Weighted Anderson clusters for the spin-½ Heisenberg J₁–J₃ chain

Each site n ∈ ℤ has a spin Sₙ of length ½ (ħ = 1), and

H = Σₙ [Sₙ·Sₙ₊₁ + 1.5 Sₙ·Sₙ₊₃].

Bound the ground-state energy per site, e, by sharing each coupling among its copies in a finite cluster, equally and then optimally.

Gaps and percentage ranges come from the printed, rounded bounds, and the ranges are rounded outwards (lower ends down, upper ends up).

If the translates of K add up to H, then e is at least K's lowest level. All bounds are verified and rounded outwards. On S₁…S₄, equal shares give

K = (1/3) (S₁·S₂ + S₂·S₃ + S₃·S₄) + (3/2) S₁·S₄.

For total spin 0, with S₁ + S₂ of length 0 or 1, the matrix is [[−1/2, 11√3/24], [11√3/24, −3/4]]. The sectors of K begin at −(15 + 2√93)/24 ≈ −1.429 for total spin 0 (2 multiplets), −1.065 for 1 (3) and 0.625 for 2 (1). So e ≥ −1.429.

The lowest multiplet has ⟨S₁·S₂⟩ = −0.17, ⟨S₂·S₃⟩ = −0.72 and ⟨S₃·S₄⟩ = −0.17. To first order, moving part of a positive coupling to a copy with a higher mean raises the level. Optimizing and rounding gives

K = 0.625 S₁·S₂ − 0.25 S₂·S₃ + 0.625 S₃·S₄ + 1.5 S₁·S₄.

For total spin 0, with S₁ + S₂ of length 0 or 1, the matrix is [[−15/16, 5√3/16], [5√3/16, −5/16]]. The sectors of K begin at −1.25 for total spin 0, −1.242 for 1 and 0.625 for 2. So e ≥ −1.25.

Matrix-product states of bond dimension χ give e ≤ −0.720 (χ = 2), −0.816 (χ = 4), −0.856 (χ = 8), −0.863 (χ = 16) and −0.866 (χ = 32 to 48). The table has each cluster's lower bound with equal shares, that level's total spin, and the bound with optimized shares. A gap is the distance to −0.866 as a fraction of |e| ≈ 0.866.

cluster | states | equal shares | total spin | gap | optimized | gap | time
S₁…S₄ | 16 | −1.429 | 0 | 65% | −1.25 | 44% | 0.01 s
S₁…S₅ | 32 | −1.209 | ½ | 40% | −29/24 | 40% | 0.01 s
S₁…S₆ | 64 | −1.215 | 0 | 40% | −1.209 | 40% | 0.02 s
S₁…S₇ | 128 | −1.050 | ½ | 21% | −0.952 | 9.9% | 0.06 s
S₁…S₈ | 256 | −1.031 | 0 | 19% | −0.948 | 9.5% | 0.2 s
S₁…S₉ | 512 | −0.973 | ½ | 12% | −0.936 | 8.1% | 0.4 s
S₁…S₁₀ | 1024 | −0.983 | 0 | 14% | −0.930 | 7.4% | 2 s
S₁…S₁₁ | 2048 | −0.952 | ½ | 9.9% | −0.914 | 5.5% | 2 s
S₁…S₁₂ | 4096 | −0.961 | 0 | 11% | −0.911 | 5.2% | 7 s
S₁…S₁₃ | 8192 | −0.936 | ½ | 8.1% | −0.899 | 3.8% | 11 s
S₁…S₁₄ | 16384 | −0.942 | 0 | 8.8% | −0.898 (unconverged) | 3.7% | 18 s

So −0.898 ≤ e ≤ −0.866. The lower bound comes from the row S₁…S₁₄, by a separate certificate that is not printed. Optimized, S₁…S₁₀ already beats the −0.936 of 13 spins with equal shares. On S₁…S₁₁ optimizing gains 0.038. With the rest kept equal, reweighting Sₙ·Sₙ₊₁ alone recovers 40% of the unrounded gain; Sₙ·Sₙ₊₃ alone, 25% (separate gains need not add up).

On S₁…S₁₃, the rounded shares below, listed from left to right, prove e ≥ −0.900. This cluster's −0.899 in the table above uses the shares before rounding. At the optimum, some state of the lowest level gives all copies of a term one mean. The means are uncertified.

term | copies' means at equal shares | new shares | common mean at the optimum | trial state
Sₙ·Sₙ₊₁ | −0.36, −0.34, −0.28, −0.26, −0.27, −0.28, −0.28, −0.27, −0.26, −0.28, −0.34, −0.36 | 0, −0.01, 0.08, 0.13, 0.11, 0.19, 0.19, 0.11, 0.13, 0.08, −0.01, 0 | −0.307 | −0.313
Sₙ·Sₙ₊₃ | −0.49, −0.47, −0.48, −0.36, −0.33, −0.33, −0.36, −0.48, −0.47, −0.49 | 0.12, 0.07, 0.11, 0.29, 0.16, 0.16, 0.29, 0.11, 0.07, 0.12 | −0.394 | −0.369

The classical energy is −0.625, so fluctuations deepen it by 38.5 to 43.7%. Linear spin-wave theory gives −0.8479, above [−0.898, −0.866].

With coupling J on Sₙ·Sₙ₊₃, the cluster S₁…S₄ has these rounded best shares. The upper bounds use χ ≤ 16.

J | equal-share bound | shares of Sₙ·Sₙ₊₁ | e ≥ | e ≤
0.375 | −0.688 | 0.345, 0.31, 0.345 | −0.688 | −0.514
0.75 | −0.911 | 0.45, 0.1, 0.45 | −0.876 | −0.612
2.25 | −1.974 | 0.55, −0.1, 0.55 | −1.745 | −1.150
3 | −2.528 | 0.55, −0.1, 0.55 | −2.300 | −1.452